A ferromagnet with one antiferromagnetic bond on a graph of six sites and eleven bonds

For spins ½, Dᵢⱼ = 1/4 − Sᵢ·Sⱼ projects a pair on its singlet. Up to which K is the polarized state, of energy 0, a ground state?
  (a) H = D₁₂ + D₁₃ + 3D₁₄ + D₂₃ + D₂₄ + D₂₅ + D₃₅ + D₄₅ + D₄₆ + D₅₆ − K·D₃₄
  (b) H = 3D₁₃ + 3D₁₄ + 3D₂₃ + D₂₄ + 2D₂₅ + D₃₄ + 2D₃₅ + 3D₄₅ + 2D₄₆ + D₅₆ − K·D₁₂
  (c) H = D₁₂ + D₁₄ + D₂₃ + D₂₄ + D₂₅ + D₃₄ + D₃₅ + D₄₅ + D₄₆ + D₅₆ − K·D₁₃
  (d) H = D₁₂ + D₁₃ + D₁₄ + D₂₃ + 4D₂₅ + D₃₄ + 4D₃₅ + D₄₅ + D₄₆ + 4D₅₆ − K·D₂₄

Bounds are rounded outwards (lower ones down, upper ones up).

(a) By the octopus inequality of Caputo, Liggett and Richthammer, a star of positive couplings obeys Σᵢ JᵢDₖᵢ ≥ Σ JᵢJⱼDᵢⱼ/ΣJ, summed over the pairs of its ends, just as a star of conductances equals a mesh. Remove sites 6, 1, 2 and 5 in turn:
  D₄₆ + D₅₆ ≥ (1/2)D₄₅, making (3/2)D₄₅
  D₁₂ + D₁₃ + 3D₁₄ ≥ (1/5)D₂₃ + (3/5)D₂₄ + (3/5)D₃₄, making (6/5)D₂₃ and (8/5)D₂₄
  (6/5)D₂₃ + (8/5)D₂₄ + D₂₅ ≥ (48/95)D₃₄ + (6/19)D₃₅ + (8/19)D₄₅, making (21/19)D₃₄, (25/19)D₃₅ and (73/38)D₄₅
  (25/19)D₃₅ + (73/38)D₄₅ ≥ (1825/2337)D₃₄, making (232/123)D₃₄
So H ≥ (232/123 − K)D₃₄, whatever the number of flipped spins.

One flipped spin with amplitudes cᵢ has 2⟨ψ|Dᵢⱼ|ψ⟩ = (cᵢ − cⱼ)². Take the network's voltages, in reverse order: c₃ = 123, c₄ = 0,
  c₅ = (50c₃ + 73c₄)/123 = 50
  c₂ = (6c₃ + 8c₄ + 5c₅)/19 = 52
  c₁ = (c₂ + c₃ + 3c₄)/5 = 35
  c₆ = (c₄ + c₅)/2 = 25
Then 2⟨ψ|H|ψ⟩ = 17² + 88² + 3·35² + 71² + 52² + 2² + 73² + 50² + 25² + 25² − 123²K = 28536 − 15129K. The threshold is exactly K = 232/123 ≈ 1.8862.

Subtracting the mean of c leaves this unchanged, and makes the squared norm 22183 − 285²/6 = 17291/2. At K = 2, then, the ground-state energy is at least 232/123 − 2 = −14/123 ≥ −0.1139 and at most (28536 − 30258)/(2·(17291/2)) ≤ −0.0995. Numerically (uncertified) it is −0.100.

(b) Remove sites 6, 5, 3 and 4 in turn:
  2D₄₆ + D₅₆ ≥ (2/3)D₄₅, making (11/3)D₄₅
  2D₂₅ + 2D₃₅ + (11/3)D₄₅ ≥ (12/23)D₂₃ + (22/23)D₂₄ + (22/23)D₃₄, making (81/23)D₂₃, (45/23)D₂₄ and (45/23)D₃₄
  3D₁₃ + (81/23)D₂₃ + (45/23)D₃₄ ≥ (81/65)D₁₂ + (9/13)D₁₄ + (243/299)D₂₄, making (48/13)D₁₄ and (36/13)D₂₄
  (48/13)D₁₄ + (36/13)D₂₄ ≥ (144/91)D₁₂, making (99/35)D₁₂
So H ≥ (99/35 − K)D₁₂.

The voltages are c₁ = 35, c₂ = 0,
  c₄ = (4c₁ + 3c₂)/7 = 20
  c₃ = (23c₁ + 27c₂ + 15c₄)/65 = 17
  c₅ = (6c₂ + 6c₃ + 11c₄)/23 = 14
  c₆ = (2c₄ + c₅)/3 = 18
Then 2⟨ψ|H|ψ⟩ = 3·18² + 3·15² + 3·17² + 20² + 2·14² + 3² + 2·3² + 3·6² + 2·2² + 4² − 35²K = 3465 − 1225K. The threshold is exactly K = 99/35 ≈ 2.8286.

The squared norm becomes 2434 − 104²/6 = 1894/3. At K = 3, then, the ground-state energy is at least 99/35 − 3 = −6/35 ≥ −0.1715 and at most (3465 − 3675)/(2·(1894/3)) = −315/1894 ≤ −0.1663. Numerically it is −0.1665.

(c) Remove sites 6, 5, 2 and 4 in turn:
  D₄₆ + D₅₆ ≥ (1/2)D₄₅, making (3/2)D₄₅
  D₂₅ + D₃₅ + (3/2)D₄₅ ≥ (2/7)D₂₃ + (3/7)D₂₄ + (3/7)D₃₄, making (9/7)D₂₃, (10/7)D₂₄ and (10/7)D₃₄
  D₁₂ + (9/7)D₂₃ + (10/7)D₂₄ ≥ (9/26)D₁₃ + (5/13)D₁₄ + (45/91)D₃₄, making (18/13)D₁₄ and (25/13)D₃₄
  (18/13)D₁₄ + (25/13)D₃₄ ≥ (450/559)D₁₃, making (99/86)D₁₃
So H ≥ (99/86 − K)D₁₃.

The voltages are c₁ = 86, c₃ = 0,
  c₄ = (18c₁ + 25c₃)/43 = 36
  c₂ = (7c₁ + 9c₃ + 10c₄)/26 = 37
  c₅ = (2c₂ + 2c₃ + 3c₄)/7 = 26
  c₆ = (c₄ + c₅)/2 = 31
Then 2⟨ψ|H|ψ⟩ = 49² + 50² + 37² + 1² + 11² + 36² + 26² + 10² + 5² + 5² − 86²K = 8514 − 7396K. The threshold is exactly K = 99/86 ≈ 1.1512.

The squared norm becomes 11698 − 216²/6 = 3922. At K = 2, then, the ground-state energy is at least 99/86 − 2 = −73/86 ≥ −0.8489 and at most (8514 − 14792)/(2·3922) = −3139/3922 ≤ −0.8003. Numerically it is −0.817.

(d) Remove sites 6, 1, 3 and 5 in turn:
  D₄₆ + 4D₅₆ ≥ (4/5)D₄₅, making (9/5)D₄₅
  D₁₂ + D₁₃ + D₁₄ ≥ (1/3)D₂₃ + (1/3)D₂₄ + (1/3)D₃₄, making (4/3)D₂₃ and (4/3)D₃₄
  (4/3)D₂₃ + (4/3)D₃₄ + 4D₃₅ ≥ (4/15)D₂₄ + (4/5)D₂₅ + (4/5)D₄₅, making (3/5)D₂₄, (24/5)D₂₅ and (13/5)D₄₅
  (24/5)D₂₅ + (13/5)D₄₅ ≥ (312/185)D₂₄, making (423/185)D₂₄
So H ≥ (423/185 − K)D₂₄.

The voltages are c₂ = 185, c₄ = 0,
  c₅ = (24c₂ + 13c₄)/37 = 120
  c₃ = (c₂ + c₄ + 3c₅)/5 = 109
  c₁ = (c₂ + c₃ + c₄)/3 = 98
  c₆ = (c₄ + 4c₅)/5 = 96
Then 2⟨ψ|H|ψ⟩ = 87² + 11² + 98² + 76² + 4·65² + 109² + 4·11² + 120² + 96² + 4·24² − 185²K = 78255 − 34225K. The threshold is exactly K = 423/185 ≈ 2.2865.

The squared norm becomes 79326 − 608²/6 = 53146/3. At K = 3, then, the ground-state energy is at least 423/185 − 3 = −132/185 ≥ −0.7136 and at most (78255 − 102675)/(2·(53146/3)) ≤ −0.6892. Numerically it is −0.692.